Moments of a positive wave function for a sextic potential in two dimensions

(a) A particle in two dimensions has H = −∇² + V with V = r⁶/4 − r⁴ − 4r² (ħ²/2m = 1). E₀ is its lowest energy. Enclose E₀ by the method of Handy and Bessis, with no trial state.
(b) As in (a), with V = r⁶ − 2r⁴ − 4r².

Bounds are rounded outwards (lower ones down, upper ones up). Gaps and percentages come from the rounded numbers as printed.

(a) The ground state has no node, so work among radial states. Here ∇²ψ = ψ″ + ψ′/r, with weight r.

The lowest eigenfunction ψ is positive, so μₙ = (r²ⁿ e^(r²/2 − r⁴/8), ψ) are moments of a positive measure; set μ₀ = 1. Moving H onto the test function gives Eμₙ = (H(r²ⁿ e^(r²/2 − r⁴/8)), ψ), which fixes each next moment.

Eμ₀ = −2μ₀ − 3μ₁ gives μ₁ = (−E − 2)/3. Now μ₁ ≥ 0, that is E ≤ −2.

Eμ₁ = −4μ₀ − 6μ₁ − μ₂ gives μ₂ = (E² + 8E)/3. By Cauchy–Schwarz, μ₀μ₂ − μ₁² ≥ 0, that is E² + 10E − 2 ≥ 0. Its real zeros are near −10.1962 and 0.196. It is negative on [−10.19, −2], so E₀ < −10.19.

Eμ₂ = −16μ₁ − 10μ₂ + μ₃ gives μ₃ = (E³ + 18E² + 64E − 32)/3. By Cauchy–Schwarz, μ₁μ₃ − μ₂² ≥ 0, that is −E⁴ − 18E³ − 82E² − 48E + 32 ≥ 0. Its real zeros are near −10.9148, −6.27, −1.21 and 0.388. It is negative for E ≤ −10.92, so E₀ > −10.92.

Eμ₃ = −36μ₂ − 14μ₃ + 3μ₄ gives μ₄ = (E⁴ + 32E³ + 352E² + 1152E − 448)/9. By Cauchy–Schwarz, μ₂μ₄ − μ₃² ≥ 0, that is −E⁶ − 34E⁵ − 374E⁴ − 1376E³ − 32E² + 4352E − 1536 ≥ 0. Its real zeros are near −15.6, −10.72458, −6.24, −3.11, 0.372 and 1.28. It is negative on [−10.724, −10.19], so E₀ < −10.724.

So −10.920 ≤ E₀ ≤ −10.724, a gap of 3.8% of the zero-point energy (5.19). Numerically (uncertified) E₀ ≈ −10.8051. On the same scale the lower bound misses it by 2.2%, and the upper bounds −2.000, −10.190 and −10.724 by 170%, 12% and 1.6%.

(b) The lowest eigenfunction ψ is positive, so μₙ = (r²ⁿ e^(r²/2 − r⁴/4), ψ) are moments of a positive measure; set μ₀ = 1. Moving H onto the test function gives Eμₙ = (H(r²ⁿ e^(r²/2 − r⁴/4)), ψ), which fixes each next moment.

Eμ₀ = −2μ₀ − μ₁ gives μ₁ = −E − 2. Now μ₁ ≥ 0, that is E ≤ −2.

Eμ₁ = −4μ₀ − 6μ₁ + 3μ₂ gives μ₂ = (−E² − 8E − 8)/3. By Cauchy–Schwarz, μ₀μ₂ − μ₁² ≥ 0, that is −E² − 5E − 5 ≥ 0. Its real zeros are near −3.6180 and −1.38. It is negative for E ≤ −3.62, so E₀ > −3.62.

Eμ₂ = −16μ₁ − 10μ₂ + 7μ₃ gives μ₃ = (−E³ − 18E² − 136E − 176)/21. By Cauchy–Schwarz, μ₁μ₃ − μ₂² ≥ 0, that is −E⁴ − 13E³ − 11E² + 112E + 152 ≥ 0. Its real zeros are near −11.2, −3.1753, −1.47 and 2.89. It is negative on [−3.17, −2], so E₀ < −3.17.

So −3.62 ≤ E₀ ≤ −3.17, a gap of 9.7% of the zero-point energy (4.63). Numerically (uncertified) E₀ ≈ −3.374. On the same scale the lower bound misses it by 5.3%, and the upper bounds −2.00 and −3.17 by 30% and 4.4%.